Two-sided Dirac bounds for a quark with scalar confinement

In the continuum in three dimensions (ħ = c = 1, unit mass), the radial Dirac equations are G′ + κG/r = (1 + S + E − V)F and F′ − κF/r = (1 + S − E + V)G, with V = −0.6e^(−r)/r and S = 2 ln(1 + r). The less singular solution is taken at r = 0. Bound the lowest level above −1 for κ = −1, κ = −2 and κ = 1. Errors are relative to E.

Bounds are rounded outwards (lower ones down, upper ones up). Errors come from the printed numbers.

Eliminating F shows that Q = ∫[(G′ + κG/r)²/(1 + S + E − V) + (1 + S − E + V)G²] dr vanishes on an eigenfunction. Its denominator is positive for E > −1, as V ≤ S. Completing the square with any guess y(r) for −F/G gives Q ≥ ∫(1 + y²)(L − E)G² dr, where L = V + ((1 + S)(1 − y²) + y′ − 2κy/r)/(1 + y²). So E ≥ inf L. Since Q falls as E rises, any G with Q < 0 at a trial energy puts a level below it (Talman's minimax). Averages are taken in G². From a simple start, and with coefficients from convex optimization, each step adds the term that does best and can be rounded and proved in interval arithmetic, with near ties going to the shorter formula. A few of the others, picked by rank, are compared with it, using unrounded and uncertified optima. The tables give L at a few radii, the lower bound's error, and the time to round and prove it. Errors are measured from the middle of a validated node count's interval.

Take κ = −1.
1. With y = 0.46, L = V + (0.7884(1 + S) + 0.92/r)/1.2116 ≥ 1.96, tightest at r ≈ 0.49.
2. Adding e^(−r) removes 96% of the error. That gain would be 99.6% as large with r e^(−0.5r) and 50% with r/(0.01 + r²). With y = 0.584 − 0.239e^(−r), y′ + 2y/r = 1.168/r + 0.239(r − 2)e^(−r)/r and L ≥ 2.0889, tightest at r ≈ 0.31 and 1.2.
3. Adding e^(−5r) removes 77% of the error. That gain would be 95% as large with r/(0.25 + r²) and 45% with r/√(4 + r²). With y = 0.5795 − 0.23225e^(−r) − 0.0139e^(−5r), y′ + 2y/r = 1.159/r + 0.23225(r − 2)e^(−r)/r + 0.0139(5 − 2/r)e^(−5r) and L ≥ 2.0926, tightest at r ≈ 0.31 and 0.94.
4. Adding r/(4 + r²) removes 79% of the error. That gain would be 27% as large with r e^(−0.5r) and 7.5% with r/√(1 + r²). With y = 0.678 − 0.33904e^(−r) − 0.005e^(−5r) − 0.291r/(4 + r²), y′ + 2y/r = 1.356/r + 0.33904(r − 2)e^(−r)/r + 0.005(5 − 2/r)e^(−5r) − 0.291(12 + r²)/(4 + r²)² and L ≥ 2.09346, tightest at r ≈ 0.19 and 0.75.
A node count gives 2.093693 < E < 2.093694.
step | L(0.1) | L(0.32) | L(0.62) | L(1) | L(2) | error | time
1 | 2.94 | 2.02 | 1.98 | 2.09 | 2.42 | 6.4% | 20 ms
2 | 2.1471 | 2.0892 | 2.0924 | 2.0898 | 2.1124 | 0.23% | 0.1 s
3 | 2.0969 | 2.0926 | 2.0932 | 2.0927 | 2.1252 | 0.052% | 0.3 s
4 | 2.09476 | 2.09372 | 2.09353 | 2.09365 | 2.09370 | 0.011% | 0.4 s
G = r e^(−2.2r) has ⟨V + S⟩ ≈ 0.11341 and ⟨2.2²/(3.105 + S − V)⟩ ≈ 0.99117, whose sum is below 1.105, so E ≤ 2.105 (0.54%). The Schrödinger equation gives about 2.854, rest mass included, which these bounds exclude even without the node count.

Take κ = −2.
1. With y = 0.35, L = V + (0.8775(1 + S) + 1.4/r)/1.1225 ≥ 2.891, tightest at r ≈ 1.0.
2. Adding 1/(2 + r) removes 97% of the error. That gain would be 98% as large with r/√(4 + r²). With y = 0.649 − 0.947/(2 + r), y′ + 4y/r = 2.596/r − 0.947(8 + 3r)/(r(2 + r)²) and L ≥ 2.9825, tightest at r ≈ 0.83 and 2.4.
3. Adding r/(0.04 + r²) removes 90% of the error. That gain would be 99% as large with r e^(−5r). With y = 0.64 − 0.898/(2 + r) − 0.00861r/(0.04 + r²), y′ + 4y/r = 2.56/r − 0.898(8 + 3r)/(r(2 + r)²) − 1.07625(1 + 15r²)/(1 + 25r²)² and L ≥ 2.98465, tightest at r ≈ 0.79 and 1.7.
A node count gives 2.984885 < E < 2.984886.
step | L(0.4) | L(0.74) | L(1.2) | L(1.7) | L(2) | error | time
1 | 3.420 | 2.946 | 2.903 | 3.004 | 3.082 | 3.1% | 20 ms
2 | 3.0080 | 2.9828 | 2.9837 | 2.9837 | 2.9831 | 0.080% | 0.1 s
3 | 2.98527 | 2.98467 | 2.98480 | 2.98466 | 2.98494 | 0.0079% | 0.3 s
G = r² e^(−2r) has ⟨V + S⟩ ≈ 1.31770 and ⟨2²/(4.008 + S − V)⟩ ≈ 0.68948, whose sum is below 2.008, so E ≤ 3.008 (0.77%). G = r² e^(−2.94√(r² + 1.44)) has ⟨V + S⟩ ≈ 1.293894 and ⟨(2.94r/√(1.44 + r²))²/(3.9875 + S − V)⟩ ≈ 0.693540, whose sum is below 1.9875, so E ≤ 2.9875 (0.088%).

Take κ = 1.
1. With y = −0.5, L = V + (0.75(1 + S) + 1/r)/1.25 ≥ 1.94, tightest at r ≈ 0.61.
2. Adding r/√(1 + r²) removes 88% of the error. That gain would be 96% as large with r/(0.2 + r). With y = −1.3 + 1.676r/√(1 + r²), y′ − 2y/r = 2.6/r − 1.676(1 + 2r²)/(1 + r²)^(3/2) and L ≥ 2.84, tightest at r ≈ 0.45 and 1.7.
3. Adding 1/(0.2 + r) removes 85% of the error. That gain would be 93% as large with e^(−5r). With y = −0.09 + 0.589r/√(1 + r²) − 0.582/(0.2 + r), y′ − 2y/r = 0.18/r − 0.589(1 + 2r²)/(1 + r²)^(3/2) + 2.91(2 + 15r)/(r(1 + 5r)²) and L ≥ 2.946, tightest at r ≈ 0.55 and 1.4.
A node count gives 2.9651 < E < 2.9652.
step | L(0.2) | L(0.52) | L(0.98) | L(1.5) | L(2) | error | time
1 | 2.36 | 1.95 | 2.01 | 2.14 | 2.28 | 35% | 20 ms
2 | 3.39 | 2.86 | 2.92 | 2.85 | 2.87 | 4.2% | 0.1 s
3 | 3.151 | 2.947 | 2.956 | 2.949 | 2.973 | 0.65% | 0.2 s
G = r² e^(−2.2r) has ⟨V + S⟩ ≈ 1.17380 and ⟨(3/r − 2.2)²/(3.981 + S − V)⟩ ≈ 0.80658, whose sum is below 1.981, so E ≤ 2.981 (0.53%).

Without the node counts, the best bounds above put E(−2) − E(−1) between 0.879 and 0.895, and E(1) − E(−2) between −0.042 and −0.003, which fixes the sign of this spin–orbit splitting.